Stretching zero-point energy of NF₂

Consider the 2 bonds of NF₂, leaving out all other motion: 1 and 2 are N–F (1.354 Å, a = 2.15 Å⁻¹). With Δrᵢ a bond's extension and aᵢ its Morse parameter, let xᵢ = aᵢΔrᵢ ∈ ℝ, pᵢ = −i∂/∂xᵢ and yᵢ = 1 − exp(−xᵢ). Wilson's kinetic matrix and B3LYP/def2-TZVPP force constants, rounded and without couplings under 0.4%, give symmetric matrices g and f. In cm⁻¹, H = p·gp + y·fy, with

p·gp = 9.67(p₁² + p₂²) − 2.6p₁p₂,
y·fy = 26900(y₁² + y₂²) + 14000y₁y₂.

Bound its lowest eigenvalue E. All claims are about this model, not about experiment.

Bounds, including any figure marked "at least" or "at most", are rounded outwards (lower ones down, upper ones up); within lower bounds, ε and d·η/2 are rounded up, and the bonds' energies down, while the full N is shrunk slightly. The percentages below come from the printed numbers.

Uncoupled, each bond would be a Morse oscillator with energy √(gᵢᵢfᵢᵢ) − gᵢᵢ/4, in all 2·507.605 = 1015.210. Since |2gᵢⱼpᵢpⱼ| ≤ ε(gᵢᵢpᵢ² + gⱼⱼpⱼ²) for ε = |gᵢⱼ|/√(gᵢᵢgⱼⱼ), and likewise for f, paying for the cross terms leaves the shares (0.865, 0.865) of the gᵢᵢ and (0.739, 0.739) of the fᵢᵢ. So E ≥ 2·405.68 = 811.36, and with one quantum in bond 1 the next level is at least 1610.18.

Completing a square with any vector field F(x) gives p·gp ≥ div F − F·g⁻¹F. Take F = N(y − η) for a matrix N with diagonal d, so that div F = Σdᵢ(1 − yᵢ), and put η = f⁻¹d/2. What remains is a quadratic form, and

E ≥ tr N − d·η/2 whenever f − Nᵀg⁻¹N ⪰ 0.

For N = diag(467.2, 467.2) that matrix has the pivots 3910, 4.95, and E ≥ 934.4 − 3.22. The choice N = √(gf) makes the matrix vanish. Its trace is half the sum of the harmonic frequencies 934.5, 1065.4, which before their rounding is at least 999.904. It has d = (499.95, 499.95) and η = (0.00737, 0.00737), whose unrounded values give d·η/2 ≤ 3.687. A rounded version that passes the test exactly is N = [499.94, 32.72; 32.72, 499.94], which gives 996.19.

From above, take the product of exp(−bᵢ(1 − mᵢ)xᵢ + bᵢyᵢ), with b = (52.74, 52.74) and means ⟨y⟩ = m = (0.00752, 0.00752). Its energy is 506.16 (kinetic) + 506.21 (variances) + 3.83 (m·fm). Ritz's method multiplies it by polynomials in y. Each distance below is to the best opposite bound, 996.2931 or 996.2994, relative to the anharmonic correction 3.687.

method | bound | distance | time
N diagonal | ≥ 931.18 | 1770% | 20 ms
N full (4 entries) | ≥ 996.217 | 2.2% | <1 ms
degree 0 (1 function) | ≤ 1016.3 | 543% | 10 ms
degree 2 (6 functions) | ≤ 996.84 | 15% | 10 ms
degree 4 (15 functions) | ≤ 996.318 | 0.68% | 10 ms
degree 6 (28 functions) | ≤ 996.2994 | 0.17% | 10 ms

Temple's inequality, with the variance 3.772 at degree 6 and the next level's bound 1610.18, gives E ≥ 996.2931. That beats the full N. So 996.2931 ≤ E ≤ 996.2994 for NF₂, and the uncoupled value is too high by at least 18.

Relative to the diagonal, bonds 1 and 2 are coupled by −0.134 in g and 0.260 in f, and their y's have correlation −0.197 in the Ritz state. Ignoring it costs at most 66 from below (N diagonal) and at most 21 from above (a product).

Gaps and ratios use the printed bounds unless stated. Intermediate decimals and uncertified values are each rounded from full precision. The final lower bound is from Temple's inequality. The rounded N that is printed proves less.